18 spin-polarized electrons on Haldane's sphere at 2l = 38 with V₁ and V₃ repulsion

N = 18 spin-polarized electrons share the 39 orbitals of one Landau level on a sphere, a finite shell with l = 19. That is one flux quantum above the value 2l = (7/3) N − 5 of Jain's ν = 3/7 state. With n_m the number of pairs of angular momentum 2l − m (m odd), and Haldane's pseudopotentials V_m as coefficients,
H = n₁ + 0.75 n₃.
Bound the ground-state energy E.

Bounds are rounded outwards (lower ones down, upper ones up), and the certificate's constant down. Gaps come from the printed numbers.

The 19 numbers n_m ≥ 0 sum to 153. Spread evenly over the pair states they give 26.48, the mean energy of all 6.2×10¹⁰ states. The occupations 110000000011111111110000000000011111100 of the L_z orbitals give E ≤ 19.90. An unrestricted determinant (0.4 s) gives E ≤ 19.59. Gaps to the best upper bound are given as shares of the 6.89 gained below that mean.

Minimizing ⟨H⟩ over mean n_m, under conditions that every state obeys, bounds E from below. The rank-k density multipole has the square G_k = 18 + 2 Σ R_k(m) n_m ≥ 0, where the 6j symbol in R_k(m) = 39(−1)^m{19 19 38−m; 19 19 k} makes it a polynomial in x = (38 − m)(39 − m)/760 − 1: R₁ = x, R₂ = (2280 x² + 3 x − 760)/1517.
The G_k with k ≤ 3 leave the bound at the trivial 0.
With G₁, …, G₄ alone, the minimum 6.71 has n₁ ≈ 6.72, n₅ ≈ 60.35, n₁₇ ≈ 65.27, n₁₉ ≈ 5.52 and n₃₇ ≈ 15.14, where R₄ ≈ −0.031, −0.262, −0.094, −0.287, 0.974 and G₁ = G₂ = G₃ = G₄ = 0. Dually, with rounded multipliers, every V_m ≥ 0.1449 + 0.4508 R₁ + 0.5931 R₂ + 0.4803 R₃ + 0.1941 R₄, and Σ R_k n_m ≥ −9, so E ≥ 153·0.1449 − 9·1.7183 ≥ 6.70.
With G₁, …, G₅ alone, the minimum 8.13 has n₁ ≈ 8.13, n₅ ≈ 55.50, n₁₅ ≈ 52.52, n₁₇ ≈ 7.92, n₂₇ ≈ 11.39 and n₂₉ ≈ 17.53, where R₅ ≈ −0.268, 0.125, −0.348, −0.288, 0.360, 0.156 and G₁ = G₂ = G₃ = G₄ = G₅ = 0. Dually, again with rounded multipliers, every V_m ≥ 0.1649 + 0.4531 R₁ + 0.5863 R₂ + 0.5036 R₃ + 0.2777 R₄ + 0.0811 R₅, so E ≥ 153·0.1649 − 9·1.9018 ≥ 8.11.
With G₁, …, G₈ alone, the minimum 8.23 has n₁ ≈ 8.23, n₅ ≈ 55.02, n₁₃ ≈ 4.20, n₁₅ ≈ 52.10, n₂₅ ≈ 19.87, n₂₇ ≈ 7.69 and n₃₇ ≈ 5.89, where R₈ ≈ −0.434, −0.079, 0.122, −0.180, 0.178, −0.139, 0.905 and G₁ = G₂ = G₃ = G₄ = G₅ = G₈ = 0.
With G₁, …, G₁₀ alone, the minimum 8.99 has n₁ ≈ 8.99, n₅ ≈ 49.80, n₉ ≈ 8.94, n₁₁ ≈ 12.42, n₁₇ ≈ 25.07, n₁₉ ≈ 28.81, n₂₇ ≈ 6.03, n₂₉ ≈ 4.65 and n₃₇ ≈ 8.30, where R₁₀ ≈ −0.276, −0.230, 0.066, −0.251, 0.160, −0.162, 0.252, −0.102, 0.855 and G₁ = G₂ = G₃ = G₄ = G₅ = G₈ = G₉ = G₁₀ = 0.
Each row gives the bound, and the multipole that its minimum violates most, both from unrounded n_m.
conditions | E ≥ | gap | worst multipole | time
G_k, k ≤ 3 | 0.00 | 284% | G₄ = −81 | 1 ms
G_k, k ≤ 4 | 6.71 | 187% | G₁₁ = −43 | 2 ms
G_k, k ≤ 5 | 8.13 | 166% | G₈ = −38 | 3 ms
G_k, k ≤ 6 | 8.13 | 166% | G₈ = −38 | 3 ms
G_k, k ≤ 8 | 8.23 | 165% | G₉ = −62 | 5 ms
G_k, k ≤ 10 | 8.99 | 154% | G₁₁ = −29 | 8 ms
G_k, k ≤ 12 | 9.33 | 149% | G₁₈ = −30 | 10 ms
G_k, k ≤ 16 | 9.41 | 148% | G₁₈ = −17 | 40 ms
G_k, k ≤ 20 | 10.43 | 133% | G₃₃ = −3.6 | 50 ms
G_k, k ≤ 28 | 10.43 | 133% | G₃₃ = −3.6 | 80 ms
G_k, k ≤ 38 | 10.45 | 133% | all ≥ 0 | 0.2 s

A rounded certificate for the full linear program subtracts
0.2698 G₁ + 0.2955 G₂ + 0.2026 G₃ + 0.0749 G₄ + 0.0307 G₇ + 0.056 G₈ + 0.0518 G₉ + 0.0211 G₁₀ + 0.0248 G₁₆ + 0.0688 G₁₇ + 0.0766 G₁₈ + 0.0627 G₁₉ + 0.0242 G₂₀ + 0.0055 G₃₃
from H, leaving the constant −22.77000 and pair energies ≥ 0.21710. So E ≥ 153·0.21710 − 22.77000 ≥ 10.44. The best trial state's excess of 9.15 over that sits, by unrounded values, in n₃ (25%), G₃ (10%), G₁₈ (8%), G₂ (8%), G₁₇ (8%) and G₁₉ (6%), with the other 35% in smaller terms. The unrounded certificate, which isn't printed, proves the stronger 10.45.

For cubic O, O†O + OO† has no three-body part, so it constrains the n_m too. Its positivity for O = a†a†a† (T1: 53 blocks up to 7×7, 0.1 s) gives 13.85 (gap 83%). Adding O = a†a†a (T2: 57 blocks up to 19×19, 0.6 s) gives 15.98 (gap 52%). In all, 15.98 ≤ E ≤ 19.59, with the lower bound from the run with T2, whose own certificate isn't printed.

The mean n_m for m ≤ 19 at each optimum, and the structure factor from all the unrounded n_m (uncertified):
m | x | spread evenly | linear program | + T1, T2 | best trial
1 | 0.85 | 15.49 | 10.45 | 11.23 | 11.74
3 | 0.66 | 14.66 | 0 | 6.35 | 10.46
5 | 0.48 | 13.83 | 39.13 | 24.65 | 15.90
7 | 0.31 | 13.01 | 10.96 | 14.03 | 17.18
9 | 0.14 | 12.18 | 12.53 | 14.43 | 14.98
11 | −0.01 | 11.36 | 7.14 | 10.77 | 11.62
13 | −0.14 | 10.53 | 0 | 6.85 | 8.87
15 | −0.27 | 9.70 | 11.08 | 7.99 | 7.26
17 | −0.39 | 8.88 | 9.74 | 9.45 | 7.25
19 | −0.50 | 8.05 | 19.81 | 8.43 | 7.86
G_k/18 for k = 1, …, 12, linear program: 0, 0, 0, 0, 1.00, 3.23, 0, 0, 0, 0, 0.20, 2.10.
+ T1, T2: 0.01, 0.06, 0.15, 0.23, 1.65, 1.12, 0.59, 0.35, 0.27, 0.41, 0.61, 1.04.
Best trial: 0.05, 0.14, 0.25, 0.36, 1.67, 0.53, 0.49, 0.54, 0.60, 0.64, 0.72, 0.72.

Adding ⟨H⟩ ≤ 19.59 and extremizing each quantity proves that every ground state has 6.92 ≤ ⟨n₁⟩ ≤ 15.37, 4.70 ≤ ⟨n₃⟩ ≤ 16.89, 1.09 ≤ ⟨G₅⟩ ≤ 41.57 and G₁ ≤ 13.4. As L(L + 1) = 380 G₁, its angular momentum is L ≤ 70, out of a possible 189.